Ground-state energy of soft matter in the plane with the flat-topped repulsion exp(−(r/1.6)⁴)

Identical classical particles lie in the plane at mean density 1, with the pair energy v(r) = exp(−(r/1.6)⁴). They may coincide. Bound e₀, the infimum of the energy per particle e over all periodic configurations, with any cell and any number of particles in it.

Bounds are rounded outwards (lower ones down, upper ones up). Unless stated otherwise, gaps come from the printed bounds, and shares of the gap are rounded so that they add up.

Poisson summation gives, for any smooth and rapidly falling radial h,
e = [ĥ(0) − h(0)]/2 + ½ Σ n (v − h)(r) + ½ Σ m ĥ(k),
where n is the mean number of partners at distance r, m ≥ 0 is the Bragg intensity at |k| > 0 (1 for each reciprocal vector of a lattice), and transforms use exp(−2πik·x). The first term is Cohn and Kumar's bound if h ≤ v and ĥ ≥ 0. Numerically v̂(0) = 7.127, and v̂ dips to −0.40 at k = 0.51, so h = v isn't allowed. The triangular crystal has its first Bragg shell at 1.075, and putting that at the dip would take (1.075/0.51)² = 4.4 particles per site.

The best trial crystal from a wider scan, and four of its rivals, with each pair on a site costing v(0) = 1. Both v and e use the unrounded r, and e covers all shells, with the tail bounded.
crystal | per site | first three r (n) on other sites | v(r) | e, at most
triangular | 4 | 2.149 (24), 3.722 (24), 4.298 (24) | 0.0386, <10⁻¹², <10⁻¹² | 1.9629
triangular | 5 | 2.403 (30), 4.162 (30), 4.806 (30) | 0.00618, <10⁻¹², <10⁻¹² | 2.093
square | 4 | 2 (16), 2.828 (16), 4 (16) | 0.0870, 5.74×10⁻⁵, <10⁻¹² | 2.197
square | 5 | 2.236 (20), 3.162 (20), 4.472 (20) | 0.0220, 2.36×10⁻⁷, <10⁻¹² | 2.221
triangular | 3 | 1.861 (18), 3.224 (18), 3.722 (18) | 0.160, 7.0×10⁻⁸, <10⁻¹² | 2.443
Thick alternating slabs of two crystals do better: triangular with 5 per site (volume 0.87 per particle, e ≤ 2.31927) and triangular with 4 per site (volume 1.02 per particle, e ≤ 1.90584). The lever rule gives them 2/15 and 13/15 of the particles, so e₀ ≤ 1.9610.

A certificate of degree 3. With x = 0.25πr² and y = πk²/0.25, the transform takes x, x², x³ times e⁻ˣ to 1 − y, 2 − 4y + y², 6 − 18y + 9y² − y³ times 0.25^(−1) e⁻ʸ. So
h = (0.9997 + 0.142x + 0.2372x² − 0.06771x³) e⁻ˣ has
ĥ = 0.25^(−1) (1.20984 + 0.12798y − 0.37219y² + 0.06771y³) e⁻ʸ.
Interval arithmetic proves h ≤ v and ĥ ≥ 0. It's nearly tight at r = 0 (v = 1.000, h = 0.9997), r = 2.22 (v = 0.02457, h = 0.02452) and k = 0.53 (ĥ = 0.00025). With ĥ(0) = 4.8394 it gives e₀ ≥ 1.919.

Higher degrees, verified in the same way, with the best of five widths. Gaps are relative to the correlation energy, 1.603, by which the upper bound undercuts the 3.564 of uncorrelated particles. The shells (uncertified) are the first with a weight over 0.001 in the relaxed optimum, the cheapest n, m ≥ 0 that obey Poisson's formula to that degree. No configuration need have them.
degree | x/πr² | r (n) | k (m) | lower bound | gap | seconds (for that width)
3 | 0.25 | 0 (3.21), 2.224 (26.5) | 0.527 (6.28) | 1.9215 | 2.5% | 0.04
7 | 0.25 | 0 (3.22), 2.209 (25.4), 3.95 (39.9) | 0.524 (6.03), 0.935 (9.4) | 1.9453 | 0.98% | 0.08
15 | 0.25 | 0 (3.22), 2.208 (25.3), 3.827 (25.7) | 0.523 (6), 0.907 (6.09) | 1.9479 | 0.82% | 0.1
27 | 0.3 | 0 (3.22), 2.208 (25.3), 3.824 (25.3) | 0.523 (6), 0.906 (6) | 1.9480 | 0.81% | 0.1
Degree 41 gave no better verified bound. So 1.9480 ≤ e₀ ≤ 1.9610.

The gap, from unrounded values, shell by shell in the best trial state (within a slab, m is multiplied by its density):
crystal, per site | shell | n or m | share of gap
triangular, 5 | r = 0 | 4 | under 0.1%
triangular, 5 | r = 2.241 | 30 | 3.4%
triangular, 5 | k = 0.515 | 6.9 | 1.9%
triangular, 5 | k = 0.892 | 6.9 | 0.1%
triangular, 4 | r = 0 | 3 | under 0.1%
triangular, 4 | r = 2.171 | 24 | 25.3%
triangular, 4 | k = 0.532 | 5.88 | 11.8%
triangular, 4 | k = 0.921 | 5.88 | 0.5%
The density difference between the slabs, which is intensity near k = 0, supplies 55.4%. Farther shells supply 1.6%.

The last h also proves e₀ ≥ 2.448ρ − 0.5 at every density ρ. If no two particles are closer than r₀, h ≤ v is only needed beyond it, and degree 41 gives e ≥ 1.9504 for r₀ = 0.05, e ≥ 1.9579 for r₀ = 0.1 and e ≥ 2.0136 for r₀ = 0.2. So no configuration that keeps all particles 0.2 apart can reach e₀.